# Bounds from the two-particle reduced Hamiltonian: 6 electrons in 5 orbitals of [HS···CH₃···SH]⁻ with C 1.91 Å from S5 and 3.01 Å from S7

The reacting complex [HS···CH₃···SH]⁻, with C 1.91 Å from S5 and 3.01 Å from S7, in a straight line. Bond lengths in Å: C–H3 1.08. We keep 6 electrons in 5 localized RHF/cc-pVDZ orbitals, and freeze the other 38. Filled in the mean field: 1 = σ(C–H3), 2 = σ(C–S5), 3 = p(S7). Empty: 4 = σ*(C–S5), 5 = σ*(C–H3).

H = Σ h_pq E_pq + ½ Σ (pq|rs) (E_pq E_rs − δ_qr E_ps), where E_pq = a†_p↑ a_q↑ + a†_p↓ a_q↓. It is defined by these rounded integrals, in units of 10 millihartree, with h_pq = h_qp and (pq|rs) = (qp|rs) = (rs|pq). Any others are zero.
h11 = −235, h22 = −205, h33 = −119, h44 = −153, h55 = −143, h12 = −11, h14 = −3, h15 = −13, h23 = 4, h24 = −27, h25 = −4, h34 = 6, h35 = 1, h45 = −2
(11|11) = 71, (11|22) = 37, (11|33) = 19, (11|44) = 41, (11|55) = 64, (22|22) = 57, (22|33) = 14, (22|44) = 49, (22|55) = 36, (33|33) = 44, (33|44) = 17, (33|55) = 19, (44|44) = 50, (44|55) = 41, (55|55) = 63
(12|12) = 1, (14|14) = 2, (15|15) = 15, (24|24) = 12, (25|25) = 1, (34|34) = 1, (45|45) = 2
(11|12) = 1, (11|13) = −1, (11|23) = −1, (11|24) = 11, (11|25) = 2, (11|34) = −2, (11|35) = −1, (22|12) = 2, (22|14) = 3, (22|15) = 7, (22|24) = 1, (22|25) = 1, (22|34) = −3, (22|45) = 1, (33|12) = −1, (33|14) = −1, (33|24) = 3, (33|34) = 3, (33|35) = 1, (33|45) = −1, (44|12) = 2, (44|14) = 1, (44|15) = 9, (44|24) = 7, (44|34) = −3, (55|13) = −1, (55|15) = −1, (55|23) = −1, (55|24) = 11, (55|25) = 2, (55|34) = −2, (55|35) = −1
(12|14) = 2, (12|15) = 1, (12|24) = 1, (12|25) = 1, (12|45) = 1, (14|25) = 1, (14|45) = 2, (15|24) = 4, (15|25) = −1, (15|34) = −1, (15|45) = −1, (23|24) = −1, (24|25) = 1, (25|45) = 1

Proved bounds are rounded outwards, and the gaps between them come from the printed numbers. Means, estimates and other approximate numbers below are rounded one at a time, so a list of them can miss its exact total in the last digit, and one that shows as zero may just be small. The bounds and gains that are used to compare choices come from unrounded coefficients, so a proof with rounded ones can differ from them. Choices that are combined are tuned again together, so their gains do not simply add.

The aim is to bound the lowest energy E of 6 electrons from below, with a proof that diagonalizes only a two-particle matrix.

## A trial state

H is small enough to diagonalize numerically, so we use the ground state and its energy to choose a short trial state, allowing up to nine configurations and 36 determinants in all. For an upper bound, mix these configurations, where |↑↓2↑↓⟩ means a†_1↑ a†_2↓ a†_3↑ a†_3↓ a†_4↑ a†_5↓ acting on the vacuum, and so on:
φ1 = |22200⟩
φ2 = |02202⟩
φ3 = |20220⟩
φ4 = |↑↑2↓↓⟩ − 2|↑↓2↑↓⟩ + |↑↓2↓↑⟩ + |↓↑2↑↓⟩ − 2|↓↑2↓↑⟩ + |↓↓2↑↑⟩
The determinant |22200⟩ has the energy −2·235 − 2·205 − 2·119 + 71 + 57 + 44 + 4·37 + 4·19 + 4·14 − 2·1 = −668. By the Slater–Condon rules, the lower triangle of ⟨φi|H + 668|φj⟩ is
φ1: 0
φ2: 15, 172
φ3: 12, 0, 121
φ4: 24, 18, 18, 1860
Take ψ = 100 φ1 − 8 φ2 − 10 φ3 − φ4. Then ⟨ψ|H + 668|ψ⟩ = −27184 and ⟨ψ|ψ⟩ = 10176, so E ≤ −668 − 27184/10176 ≤ −670.67.

## Putting every pair in the lowest pair state

Each of N particles belongs to N − 1 pairs, so H is the sum over all pairs of M/(N − 1), where M = h(1) + h(2) + (N − 1) v(1, 2) is Coleman's reduced Hamiltonian for two particles, and v is the repulsion. If M's lowest eigenvalue is m, then M − m is a sum of projectors on pair states, each of which contributes the square of an operator that removes a pair. There are N(N − 1)/2 pairs, so E ≥ N m/2.

Write s12 for the singlet pair state of orbitals 1 and 2, t12 for their triplets, and so on. The diagonal of M is 2 h_pp + (N − 1)(pp|pp) for s_pp, and h_pp + h_qq + (N − 1)((pp|qq) ± (pq|pq)) for s_pq and t_pq. All eigenvalues below include the off-diagonal elements too, and were bounded in exact arithmetic.

With N = 6 electrons, the diagonal is
s11 −115, s12 −250, s13 −259, s14 −173, s15 17, s22 −125, s23 −254, s24 −53, s25 −163, s33 −18, s34 −182, s35 −167, s44 −56, s45 −81, s55 29
t12 −260, t13 −259, t14 −193, t15 −133, t23 −254, t24 −173, t25 −173, t34 −192, t35 −167, t45 −101
Its lowest singlet and triplet eigenvalues are at least −277.63 and −277.05, so E ≥ −3·277.63 = −832.89.

The same can be done with the 4 holes. The completely filled state has the energy −145. Holes repel each other as electrons do, and their one-particle matrix is minus the Fock matrix of that state, h′_pq = −h_pq − Σ_r (2 (pq|rr) − (pr|rq)):
h′11 = −140, h′22 = −110, h′33 = −62, h′44 = −176, h′55 = −222, h′12 = 5, h′13 = 3, h′14 = −2, h′15 = −15, h′24 = −28, h′25 = −2, h′34 = 7, h′35 = 1, h′45 = 3

With N = 4 holes, the diagonal is
s11 −67, s12 −136, s13 −145, s14 −187, s15 −125, s22 −49, s23 −130, s24 −103, s25 −221, s33 8, s34 −184, s35 −227, s44 −202, s45 −269, s55 −255
t12 −142, t13 −145, t14 −199, t15 −215, t23 −130, t24 −175, t25 −227, t34 −190, t35 −227, t45 −281
Its lowest singlet and triplet eigenvalues are at least −277.02 and −282.21, so E ≥ −145 − 2·282.21 = −709.42.

Holes do better, so go on with holes. The bound is still about 38.8 below the upper bound.

## Limits on how the pairs can be distributed

From now on let s12 and t12 also stand for the mean numbers of hole pairs in those states, and n1 for the mean number of holes in orbital 1. Counting pairs gives 3 n1 = 2 s11 + Σ_q (s1q + t1q), over q ≠ 1. The bound lets all 6 pairs sit in one state, which fermions can't do. None of these quantities can be negative:
- 3 − Σ s, summed over all singlet states, which is half the excess of the total spin squared over its least value.
- 1 − n_p + s_pp, 2 − n_p − n_q + 2 s_pq and 6 − 3 n_p − 3 n_q + 2 t_pq, from squaring the operators that add a pair of holes (the D condition).
- n_p − 2 s_pp, n_p + s_pq − t_pq and 3 n_p − 3 s_pq − t_pq, from squaring the operators that flip a spin in p, or move a particle from p to q without or with a spin matrix (the G condition).
Subtracting any positive multiples of them from H only lowers it, and changes only the diagonal of M and a constant. Subtracting x s_pq or x t_pq lowers that element by 3x, and subtracting x n_p lowers each element by x for each of its particles in p.

Optimizing all 71 quantities together shows that they could raise the bound to about −683.24 (computed, not proved), and we look for a short proof that comes close to that. We add a few quantities at a time, and stop when the rest would close little of the gap to the upper bound.

## Round 1

The bound so far would be reached by about these numbers of pairs, after sharing out any under 0.1 among the rest:
t45 = 6
They imply n ≈ (0.00, 0.00, 0.00, 2.00, 2.00), against (0.01, 0.02, 0.00, 1.98, 1.99) in ψ. By itself a quantity can help only if it is negative for these numbers, and it can be used most heavily if it is nearly zero in ψ. Each table has a selection of the quantities not yet subtracted. Of those that are clearly negative, it has up to seven that are most negative compared with their effect on M, and any with Σ s. Of those that are clearly positive, it has the one that is smallest in ψ. The last column is what each quantity would add alone, with the best multiples (computed, not proved).

| quantity | for these numbers | in ψ | gain |
| --- | --- | --- | --- |
| 3 − Σ s | 3.00 | 0.00 | 0.0 |
| 1 − n4 + s44 | −1.00 | 0.01 | 10.3 |
| 1 − n5 + s55 | −1.00 | 0.01 | 5.3 |
| 2 − n4 − n5 + 2 s45 | −2.00 | 0.00 | 2.1 |
| n4 + s45 − t45 | −4.00 | 0.01 | 3.9 |
| n5 + s45 − t45 | −4.00 | 0.02 | 3.8 |

Optimizing these together, and leaving out those that add little, leads us to subtract
12.8(3 − Σ s) + 34.5(1 − n4 + s44) + 7.1(n4 + s45 − t45)

This leaves the constant 72.9 to pay, and the diagonal of M becomes
s11 −28.6, s12 −97.6, s13 −106.6, s14 −121.2, s15 −86.6, s22 −10.6, s23 −91.6, s24 −37.2, s25 −182.6, s33 46.4, s34 −118.2, s35 −188.6, s44 −212.3, s45 −224.5, s55 −216.6
t12 −142, t13 −145, t14 −171.6, t15 −215, t23 −130, t24 −147.6, t25 −227, t34 −162.6, t35 −227, t45 −232.3
Its lowest singlet and triplet eigenvalues are at least −234.55 and −234.54, so E ≥ −145 − 2·234.55 − 72.9 = −687.

## Round 2

The bound so far would be reached by about these numbers of pairs, after sharing out any under 0.1 among the rest:
s45 = 1.03, s55 = 1.89, t25 = 0.55, t35 = 0.4, t45 = 2.13
They imply n ≈ (0.00, 0.18, 0.13, 1.05, 2.63).

| quantity | for these numbers | in ψ | gain |
| --- | --- | --- | --- |
| n3 − 2 s33 | 0.13 | 0.00 | 0.0 |
| n5 − 2 s55 | −1.15 | 0.00 | 3.1 |
| 6 − 3 n1 − 3 n5 + 2 t15 | −1.89 | 0.00 | 3.6 |
| 2 − n2 − n5 + 2 s25 | −0.81 | 0.01 | 2.9 |
| 6 − 3 n2 − 3 n5 + 2 t25 | −1.34 | 0.04 | 3.1 |
| 2 − n3 − n5 + 2 s35 | −0.76 | 0.01 | 2.8 |
| 6 − 3 n3 − 3 n5 + 2 t35 | −1.49 | 0.04 | 2.7 |
| 3 n4 − 3 s45 − t45 | −2.06 | 0.04 | 3.4 |

Optimizing these together with the ones subtracted earlier, and leaving out those that add little, leads us to subtract, in all,
7.9(3 − Σ s) + 31.5(1 − n4 + s44) + 3.2(6 − 3 n1 − 3 n5 + 2 t15) + 4.8(n4 + s45 − t45)

This leaves the constant 74.4 to pay, and the diagonal of M becomes
s11 −24.1, s12 −102.7, s13 −111.7, s14 −127, s15 −82.1, s22 −25.3, s23 −106.3, s24 −52.6, s25 −187.7, s33 31.7, s34 −133.6, s35 −193.7, s44 −219.4, s45 −223.4, s55 −212.1
t12 −132.4, t13 −135.4, t14 −162.7, t15 −215, t23 −130, t24 −148.3, t25 −217.4, t34 −163.3, t35 −217.4, t45 −230.3
Its lowest singlet and triplet eigenvalues are at least −231.96 and −232.01, so E ≥ −145 − 2·232.01 − 74.4 = −683.42.

## Where the slack is

As we saw, all the quantities together give about −683.24. They only change the diagonal of M. The full D, Q and G conditions, whose squares also mix different orbitals, would give about −670.91 with the same limit on the spin (both computed, not proved).

The lower bound is at most 12.75 below the upper bound. Evaluating each nonnegative part in ψ shows where that slack lies.

| part | slack |
| --- | --- |
| 7.9(3 − Σ s) | 0.00 |
| 31.5(1 − n4 + s44) | 0.31 |
| 3.2(6 − 3 n1 − 3 n5 + 2 t15) | 0.00 |
| 4.8(n4 + s45 − t45) | 0.07 |
| the pairs above the lowest eigenvalue of M | 12.37 |

## Result

So −683.42 ≤ E ≤ −670.67 is proved for this Hamiltonian. The window is 12.75 wide (about 128 millihartree). Diagonalizing in floating point gives E ≈ −670.84, which isn't part of the proof.

# The same method for 6 electrons in 5 orbitals of [HS···CH₃···SH]⁻ with C 2.04 Å from S5 and 2.50 Å from S7

The reacting complex [HS···CH₃···SH]⁻, with C 2.04 Å from S5 and 2.50 Å from S7, in a straight line. Bond lengths in Å: C–H3 1.08. We keep 6 electrons in 5 localized RHF/cc-pVDZ orbitals, and freeze the other 38. Filled in the mean field: 1 = σ(C–H3), 2 = σ(C–S5), 3 = p(S7). Empty: 4 = σ*(C–S5), 5 = σ*(C–H3).

H = Σ h_pq E_pq + ½ Σ (pq|rs) (E_pq E_rs − δ_qr E_ps), where E_pq = a†_p↑ a_q↑ + a†_p↓ a_q↓. It is defined by these rounded integrals, in units of 10 millihartree, with h_pq = h_qp and (pq|rs) = (qp|rs) = (rs|pq). Any others are zero.
h11 = −238, h22 = −190, h33 = −132, h44 = −158, h55 = −145, h12 = −9, h13 = −3, h14 = −2, h15 = −13, h23 = 10, h24 = −25, h25 = −4, h34 = 13, h35 = −1, h45 = −1
(11|11) = 71, (11|22) = 35, (11|33) = 23, (11|44) = 43, (11|55) = 64, (22|22) = 53, (22|33) = 16, (22|44) = 43, (22|55) = 33, (33|33) = 44, (33|44) = 22, (33|55) = 22, (44|44) = 49, (44|55) = 42, (55|55) = 63
(12|12) = 1, (14|14) = 3, (15|15) = 15, (24|24) = 11, (25|25) = 1, (34|34) = 3, (45|45) = 2
(11|15) = 1, (11|23) = −3, (11|24) = 11, (11|25) = 2, (11|34) = −5, (22|12) = 2, (22|13) = −1, (22|14) = 3, (22|15) = 5, (22|24) = −2, (22|25) = 1, (22|34) = −6, (22|45) = 2, (33|12) = −1, (33|14) = −2, (33|15) = 1, (33|24) = 4, (33|34) = 5, (33|45) = −1, (44|12) = 1, (44|14) = 1, (44|15) = 10, (44|23) = −2, (44|24) = 8, (44|25) = 1, (44|34) = −6, (55|15) = −1, (55|23) = −3, (55|24) = 10, (55|25) = 2, (55|34) = −5
(12|14) = 2, (12|15) = 1, (12|25) = 1, (12|45) = 1, (13|14) = −1, (13|45) = −1, (14|25) = 1, (14|45) = 2, (15|23) = −1, (15|24) = 4, (15|25) = −1, (15|34) = −2, (23|24) = −2, (24|25) = 1, (24|34) = −1, (25|45) = 1

The aim is to bound the lowest energy E of 6 electrons from below, with a proof that diagonalizes only a two-particle matrix.

## A trial state

H is small enough to diagonalize numerically, so we use the ground state and its energy to choose a short trial state, allowing up to nine configurations and 36 determinants in all. For an upper bound, mix these configurations, where |22↑↓0⟩ means a†_1↑ a†_1↓ a†_2↑ a†_2↓ a†_3↑ a†_4↓ acting on the vacuum, and so on:
φ1 = |22200⟩
φ2 = |02202⟩
φ3 = |20220⟩
φ4 = |↑↑2↓↓⟩ − 2|↑↓2↑↓⟩ + |↑↓2↓↑⟩ + |↓↑2↑↓⟩ − 2|↓↑2↓↑⟩ + |↓↓2↑↑⟩
φ5 = |↑2↑↓↓⟩ − |↑2↓↑↓⟩ − |↓2↑↓↑⟩ + |↓2↓↑↑⟩
φ6 = |22020⟩
φ7 = |02220⟩
φ8 = |22↑↓0⟩ − |22↓↑0⟩
The determinant |22200⟩ has the energy −2·238 − 2·190 − 2·132 + 71 + 53 + 44 + 4·35 + 4·23 + 4·16 − 2·1 = −658. By the Slater–Condon rules, the lower triangle of ⟨φi|H + 658|φj⟩ is
φ1: 0
φ2: 15, 166
φ3: 11, 0, 106
φ4: 24, 18, 18, 1686
φ5: −8, −6, 0, −24, 522
φ6: 3, 0, 0, 0, −6, 113
φ7: 3, 2, 1, −6, 2, 0, 140
φ8: −2, 0, 4, 6, 28, −24, 2, 70
Take ψ = 100 φ1 − 9 φ2 − 10 φ3 − φ4 + φ5 − 2 φ6 − 2 φ7 + 2 φ8. Then ⟨ψ|H + 658|ψ⟩ = −30006 and ⟨ψ|ψ⟩ = 10213, so E ≤ −658 − 30006/10213 ≤ −660.93.

## Putting every pair in the lowest pair state

All eigenvalues below include the off-diagonal elements too, and were bounded in exact arithmetic.

With N = 6 electrons, the diagonal is
s11 −121, s12 −248, s13 −255, s14 −166, s15 12, s22 −115, s23 −242, s24 −78, s25 −165, s33 −44, s34 −165, s35 −167, s44 −71, s45 −83, s55 25
t12 −258, t13 −255, t14 −196, t15 −138, t23 −242, t24 −188, t25 −175, t34 −195, t35 −167, t45 −103
Its lowest singlet and triplet eigenvalues are at least −272.28 and −268.71, so E ≥ −3·272.28 = −816.84.

The same can be done with the 4 holes. The completely filled state has the energy −146. Holes repel each other as electrons do, and their one-particle matrix is minus the Fock matrix of that state, h′_pq = −h_pq − Σ_r (2 (pq|rr) − (pr|rq)):
h′11 = −144, h′22 = −104, h′33 = −75, h′44 = −172, h′55 = −222, h′12 = 6, h′13 = 5, h′14 = −1, h′15 = −16, h′23 = 5, h′24 = −28, h′25 = −4, h′34 = 17, h′35 = 1

With N = 4 holes, the diagonal is
s11 −75, s12 −140, s13 −150, s14 −178, s15 −129, s22 −49, s23 −131, s24 −114, s25 −224, s33 −18, s34 −172, s35 −231, s44 −197, s45 −262, s55 −255
t12 −146, t13 −150, t14 −196, t15 −219, t23 −131, t24 −180, t25 −230, t34 −190, t35 −231, t45 −274
Its lowest singlet and triplet eigenvalues are at least −270.1 and −275.94, so E ≥ −146 − 2·275.94 = −697.88.

Holes do better, so go on with holes. The bound is still about 37.0 below the upper bound.

## Limits on how the pairs can be distributed

From now on let s12 and t12 also stand for the mean numbers of hole pairs in those states, and n1 for the mean number of holes in orbital 1. Counting pairs gives 3 n1 = 2 s11 + Σ_q (s1q + t1q), over q ≠ 1. None of these quantities can be negative:
- 3 − Σ s, summed over all singlet states, which is half the excess of the total spin squared over its least value.
- 1 − n_p + s_pp, 2 − n_p − n_q + 2 s_pq and 6 − 3 n_p − 3 n_q + 2 t_pq, from squaring the operators that add a pair of holes (the D condition).
- n_p − 2 s_pp, n_p + s_pq − t_pq and 3 n_p − 3 s_pq − t_pq, from squaring the operators that flip a spin in p, or move a particle from p to q without or with a spin matrix (the G condition).
Subtracting x s_pq or x t_pq lowers that element by 3x, and subtracting x n_p lowers each element by x for each of its particles in p.

Optimizing all 71 quantities together shows that they could raise the bound to about −673.62 (computed, not proved), and we look for a short proof that comes close to that.

## Round 1

The bound so far would be reached by about these numbers of pairs, after sharing out any under 0.1 among the rest:
t45 = 6
They imply n ≈ (0.00, 0.00, 0.00, 2.00, 2.00), against (0.02, 0.02, 0.00, 1.98, 1.98) in ψ. The last column is what each quantity would add alone, with the best multiples (computed, not proved).

| quantity | for these numbers | in ψ | gain |
| --- | --- | --- | --- |
| 3 − Σ s | 3.00 | 0.00 | 0.0 |
| 1 − n4 + s44 | −1.00 | 0.01 | 5.8 |
| 1 − n5 + s55 | −1.00 | 0.01 | 3.0 |
| 2 − n4 − n5 + 2 s45 | −2.00 | 0.00 | 2.5 |
| n4 + s45 − t45 | −4.00 | 0.02 | 5.0 |
| n5 + s45 − t45 | −4.00 | 0.02 | 5.1 |

Optimizing these together, and leaving out those that add little, leads us to subtract
9.7(3 − Σ s) + 22.9(1 − n4 + s44) + 6.4(n4 + s45 − t45)

This leaves the constant 52 to pay, and the diagonal of M becomes
s11 −45.9, s12 −110.9, s13 −120.9, s14 −132.4, s15 −99.9, s22 −19.9, s23 −101.9, s24 −68.4, s25 −194.9, s33 11.1, s34 −126.4, s35 −201.9, s44 −203.6, s45 −235.6, s55 −225.9
t12 −146, t13 −150, t14 −179.5, t15 −219, t23 −131, t24 −163.5, t25 −230, t34 −173.5, t35 −231, t45 −238.3
Its lowest singlet and triplet eigenvalues are at least −241.44 and −241.39, so E ≥ −146 − 2·241.44 − 52 = −680.88.

## Round 2

The bound so far would be reached by about these numbers of pairs, after sharing out any under 0.1 among the rest:
s45 = 1.02, s55 = 1.89, t15 = 0.17, t25 = 0.17, t35 = 0.62, t45 = 2.13
They imply n ≈ (0.06, 0.06, 0.21, 1.05, 2.63).

| quantity | for these numbers | in ψ | gain |
| --- | --- | --- | --- |
| n5 − 2 s55 | −1.15 | 0.00 | 4.5 |
| n1 + s14 − t14 | 0.06 | 0.00 | 0.0 |
| 2 − n1 − n5 + 2 s15 | −0.69 | 0.00 | 4.3 |
| 6 − 3 n1 − 3 n5 + 2 t15 | −1.72 | 0.00 | 7.1 |
| 6 − 3 n2 − 3 n5 + 2 t25 | −1.72 | 0.05 | 4.0 |
| 2 − n3 − n5 + 2 s35 | −0.84 | 0.02 | 1.9 |
| 6 − 3 n3 − 3 n5 + 2 t35 | −1.27 | 0.05 | 3.7 |
| 3 n4 − 3 s45 − t45 | −2.04 | 0.05 | 5.2 |

Optimizing these together with the ones subtracted earlier, and leaving out those that add little, leads us to subtract, in all,
20.2(1 − n4 + s44) + 6.8(6 − 3 n1 − 3 n5 + 2 t15) + 1.2(n4 + s45 − t45)

This leaves the constant 61 to pay, and the diagonal of M becomes
s11 −34.2, s12 −119.6, s13 −129.6, s14 −138.6, s15 −88.2, s22 −49, s23 −131, s24 −95, s25 −203.6, s33 −18, s34 −153, s35 −210.6, s44 −219.6, s45 −226.2, s55 −214.2
t12 −125.6, t13 −129.6, t14 −156.6, t15 −219, t23 −131, t24 −161, t25 −209.6, t34 −171, t35 −210.6, t45 −231
Its lowest singlet and triplet eigenvalues are at least −233.39 and −233.37, so E ≥ −146 − 2·233.39 − 61 = −673.78.

## Where the slack is

As we saw, all the quantities together give about −673.62. They only change the diagonal of M. The full D, Q and G conditions, whose squares also mix different orbitals, would give about −661.25 with the same limit on the spin (both computed, not proved).

The lower bound is at most 12.85 below the upper bound.

| part | slack |
| --- | --- |
| 20.2(1 − n4 + s44) | 0.21 |
| 6.8(6 − 3 n1 − 3 n5 + 2 t15) | 0.00 |
| 1.2(n4 + s45 − t45) | 0.02 |
| the pairs above the lowest eigenvalue of M | 12.60 |
| rounding of the total and of the rows above | 0.02 |

## Result

So −673.78 ≤ E ≤ −660.93 is proved for this Hamiltonian. The window is 12.85 wide (about 129 millihartree). Diagonalizing in floating point gives E ≈ −661.13, which isn't part of the proof.

# The same method for 6 electrons in 5 orbitals of [HS···CH₃···SH]⁻ with C 2.22 Å from S5 and 2.22 Å from S7

The reacting complex [HS···CH₃···SH]⁻, with C 2.22 Å from S5 and 2.22 Å from S7, in a straight line. Bond lengths in Å: C–H3 1.08. We keep 6 electrons in 5 localized RHF/cc-pVDZ orbitals, and freeze the other 38. Filled in the mean field: 1 = σ(C–H3), 2 = σ(C–S5), 3 = σ(C–S7). Empty: 4 = σ*(S5–C–S7), 5 = σ*(C–H3).

H = Σ h_pq E_pq + ½ Σ (pq|rs) (E_pq E_rs − δ_qr E_ps), where E_pq = a†_p↑ a_q↑ + a†_p↓ a_q↓. It is defined by these rounded integrals, in units of 10 millihartree, with h_pq = h_qp and (pq|rs) = (qp|rs) = (rs|pq). Any others are zero.
h11 = −246, h22 = −172, h33 = −173, h44 = −165, h55 = −152, h12 = −6, h13 = −6, h15 = −13, h23 = 16, h24 = 22, h25 = −3, h34 = −21, h35 = −2
(11|11) = 72, (11|22) = 30, (11|33) = 30, (11|44) = 44, (11|55) = 64, (22|22) = 49, (22|33) = 19, (22|44) = 34, (22|55) = 29, (33|33) = 49, (33|44) = 34, (33|55) = 29, (44|44) = 48, (44|55) = 43, (55|55) = 64
(12|12) = 1, (13|13) = 1, (14|14) = 3, (15|15) = 15, (23|23) = 1, (24|24) = 7, (34|34) = 7, (45|45) = 2
(11|15) = 1, (11|23) = −4, (11|24) = −8, (11|25) = 1, (11|34) = 8, (11|35) = 1, (22|12) = 2, (22|13) = −1, (22|14) = −2, (22|15) = 3, (22|23) = −1, (22|24) = 5, (22|34) = 6, (22|45) = −2, (33|12) = −1, (33|13) = 2, (33|14) = 2, (33|15) = 3, (33|23) = −1, (33|24) = −6, (33|34) = −5, (33|45) = 2, (44|15) = 10, (44|23) = −3, (44|24) = −8, (44|25) = 1, (44|34) = 8, (44|35) = 1, (55|15) = −1, (55|23) = −4, (55|24) = −8, (55|25) = 1, (55|34) = 8, (55|35) = 1
(12|13) = −1, (12|14) = −1, (12|45) = −1, (13|14) = 1, (13|45) = 1, (14|25) = −1, (14|35) = 1, (14|45) = 2, (15|23) = −1, (15|24) = −3, (15|34) = 3, (23|24) = 2, (23|34) = −2, (24|34) = −1, (25|45) = −1, (35|45) = 1

The aim is to bound the lowest energy E of 6 electrons from below, with a proof that diagonalizes only a two-particle matrix.

## A trial state

H is small enough to diagonalize numerically, so we use the ground state and its energy to choose a short trial state, allowing up to nine configurations and 36 determinants in all. For an upper bound, mix these configurations, where |2↑2↓0⟩ means a†_1↑ a†_1↓ a†_2↑ a†_3↑ a†_3↓ a†_4↓ acting on the vacuum, and so on:
φ1 = |22200⟩
φ2 = |02202⟩
φ3 = |20220⟩
φ4 = |22020⟩
φ5 = |2↑2↓0⟩ − |2↓2↑0⟩
φ6 = |↑↑2↓↓⟩ − 2|↑↓2↑↓⟩ + |↑↓2↓↑⟩ + |↓↑2↑↓⟩ − 2|↓↑2↓↑⟩ + |↓↓2↑↑⟩
φ7 = |↑2↑↓↓⟩ − 2|↑2↓↑↓⟩ + |↑2↓↓↑⟩ + |↓2↑↑↓⟩ − 2|↓2↑↓↑⟩ + |↓2↓↑↑⟩
φ8 = |22↑↓0⟩ − |22↓↑0⟩
The determinant |22200⟩ has the energy −2·246 − 2·172 − 2·173 + 72 + 49 + 49 + 4·30 + 4·30 + 4·19 − 2·1 − 2·1 − 2·1 = −702. By the Slater–Condon rules, the lower triangle of ⟨φi|H + 702|φj⟩ is
φ1: 0
φ2: 15, 176
φ3: 7, 0, 113
φ4: 7, 0, 1, 115
φ5: 4, 0, −22, 4, 98
φ6: −18, −12, −12, 0, 42, 1662
φ7: 18, 12, 0, 12, 6, −72, 1674
φ8: −2, 0, −4, 24, −12, 6, 42, 100
Take ψ = 100 φ1 − 8 φ2 − 7 φ3 − 6 φ4 − 5 φ5 + φ6 − φ7 + 3 φ8. Then ⟨ψ|H + 702|ψ⟩ = −28261 and ⟨ψ|ψ⟩ = 10241, so E ≤ −702 − 28261/10241 ≤ −704.75.

## Putting every pair in the lowest pair state

All eigenvalues below include the off-diagonal elements too, and were bounded in exact arithmetic.

With N = 6 electrons, the diagonal is
s11 −132, s12 −263, s13 −264, s14 −176, s15 −3, s22 −99, s23 −245, s24 −132, s25 −179, s33 −101, s34 −133, s35 −180, s44 −90, s45 −92, s55 16
t12 −273, t13 −274, t14 −206, t15 −153, t23 −255, t24 −202, t25 −179, t34 −203, t35 −180, t45 −112
Its lowest singlet and triplet eigenvalues are at least −282.81 and −287.74, so E ≥ −3·287.74 = −863.22.

The same can be done with the 4 holes. The completely filled state has the energy −184. Holes repel each other as electrons do, and their one-particle matrix is minus the Fock matrix of that state, h′_pq = −h_pq − Σ_r (2 (pq|rr) − (pr|rq)):
h′11 = −142, h′22 = −92, h′33 = −91, h′44 = −174, h′55 = −225, h′12 = 6, h′13 = 6, h′15 = −17, h′23 = 6, h′24 = 21, h′25 = −2, h′34 = −22, h′35 = −3

With N = 4 holes, the diagonal is
s11 −68, s12 −141, s13 −140, s14 −175, s15 −130, s22 −37, s23 −123, s24 −143, s25 −230, s33 −35, s34 −142, s35 −229, s44 −204, s45 −264, s55 −258
t12 −147, t13 −146, t14 −193, t15 −220, t23 −129, t24 −185, t25 −230, t34 −184, t35 −229, t45 −276
Its lowest singlet and triplet eigenvalues are at least −272.9 and −277.18, so E ≥ −184 − 2·277.18 = −738.36.

Holes do better, so go on with holes. The bound is still about 33.6 below the upper bound.

## Limits on how the pairs can be distributed

From now on let s12 and t12 also stand for the mean numbers of hole pairs in those states, and n1 for the mean number of holes in orbital 1. Counting pairs gives 3 n1 = 2 s11 + Σ_q (s1q + t1q), over q ≠ 1. None of these quantities can be negative:
- 3 − Σ s, summed over all singlet states, which is half the excess of the total spin squared over its least value.
- 1 − n_p + s_pp, 2 − n_p − n_q + 2 s_pq and 6 − 3 n_p − 3 n_q + 2 t_pq, from squaring the operators that add a pair of holes (the D condition).
- n_p − 2 s_pp, n_p + s_pq − t_pq and 3 n_p − 3 s_pq − t_pq, from squaring the operators that flip a spin in p, or move a particle from p to q without or with a spin matrix (the G condition).
Subtracting x s_pq or x t_pq lowers that element by 3x, and subtracting x n_p lowers each element by x for each of its particles in p.

Optimizing all 71 quantities together shows that they could raise the bound to about −715.77 (computed, not proved), and we look for a short proof that comes close to that.

## Round 1

The bound so far would be reached by about these numbers of pairs, after sharing out any under 0.1 among the rest:
t45 = 6
They imply n ≈ (0.00, 0.00, 0.00, 2.00, 2.00), against (0.01, 0.02, 0.01, 1.97, 1.99) in ψ. The last column is what each quantity would add alone, with the best multiples (computed, not proved).

| quantity | for these numbers | in ψ | gain |
| --- | --- | --- | --- |
| 3 − Σ s | 3.00 | 0.00 | 0.0 |
| 1 − n4 + s44 | −1.00 | 0.01 | 4.2 |
| 1 − n5 + s55 | −1.00 | 0.01 | 2.2 |
| 2 − n4 − n5 + 2 s45 | −2.00 | 0.00 | 2.4 |
| n4 + s45 − t45 | −4.00 | 0.02 | 4.7 |
| n5 + s45 − t45 | −4.00 | 0.03 | 4.3 |

Optimizing these together, and leaving out those that add little, leads us to subtract
10.5(3 − Σ s) + 22.7(1 − n4 + s44) + 6.6(n4 + s45 − t45)

This leaves the constant 54.2 to pay, and the diagonal of M becomes
s11 −36.5, s12 −109.5, s13 −108.5, s14 −127.4, s15 −98.5, s22 −5.5, s23 −91.5, s24 −95.4, s25 −198.5, s33 −3.5, s34 −94.4, s35 −197.5, s44 −208.4, s45 −236.2, s55 −226.5
t12 −147, t13 −146, t14 −176.9, t15 −220, t23 −129, t24 −168.9, t25 −230, t34 −167.9, t35 −229, t45 −240.1
Its lowest singlet and triplet eigenvalues are at least −242.06 and −242.05, so E ≥ −184 − 2·242.06 − 54.2 = −722.32.

## Round 2

The bound so far would be reached by about these numbers of pairs, after sharing out any under 0.1 among the rest:
s45 = 1.03, s55 = 1.87, t15 = 0.12, t25 = 0.35, t35 = 0.48, t45 = 2.15
They imply n ≈ (0.04, 0.12, 0.16, 1.06, 2.62).

| quantity | for these numbers | in ψ | gain |
| --- | --- | --- | --- |
| n3 − 2 s33 | 0.16 | 0.00 | 0.0 |
| n5 − 2 s55 | −1.12 | 0.00 | 4.3 |
| 6 − 3 n1 − 3 n5 + 2 t15 | −1.75 | 0.00 | 6.2 |
| 2 − n2 − n5 + 2 s25 | −0.74 | 0.01 | 2.0 |
| 6 − 3 n2 − 3 n5 + 2 t25 | −1.52 | 0.04 | 5.2 |
| 2 − n3 − n5 + 2 s35 | −0.78 | 0.01 | 3.3 |
| 6 − 3 n3 − 3 n5 + 2 t35 | −1.39 | 0.04 | 4.3 |
| 3 n4 − 3 s45 − t45 | −2.06 | 0.04 | 5.6 |

Optimizing these together with the ones subtracted earlier, and leaving out those that add little, leads us to subtract, in all,
18.1(1 − n4 + s44) + 7(6 − 3 n1 − 3 n5 + 2 t15) + 1.1(n4 + s45 − t45)

This leaves the constant 60.1 to pay, and the diagonal of M becomes
s11 −26, s12 −120, s13 −119, s14 −137, s15 −88, s22 −37, s23 −123, s24 −126, s25 −209, s33 −35, s34 −125, s35 −208, s44 −224.3, s45 −229.3, s55 −216
t12 −126, t13 −125, t14 −155, t15 −220, t23 −129, t24 −168, t25 −209, t34 −167, t35 −208, t45 −234.7
Its lowest singlet and triplet eigenvalues are at least −236.13 and −236.03, so E ≥ −184 − 2·236.13 − 60.1 = −716.36.

## Where the slack is

As we saw, all the quantities together give about −715.77. They only change the diagonal of M. The full D, Q and G conditions, whose squares also mix different orbitals, would give about −705.05 with the same limit on the spin (both computed, not proved).

The lower bound is at most 11.61 below the upper bound.

| part | slack |
| --- | --- |
| 18.1(1 − n4 + s44) | 0.15 |
| 7(6 − 3 n1 − 3 n5 + 2 t15) | 0.01 |
| 1.1(n4 + s45 − t45) | 0.02 |
| the pairs above the lowest eigenvalue of M | 11.42 |
| rounding of the total and of the rows above | 0.01 |

## Result

So −716.36 ≤ E ≤ −704.75 is proved for this Hamiltonian. The window is 11.61 wide (about 116 millihartree). Diagonalizing in floating point gives E ≈ −704.92, which isn't part of the proof.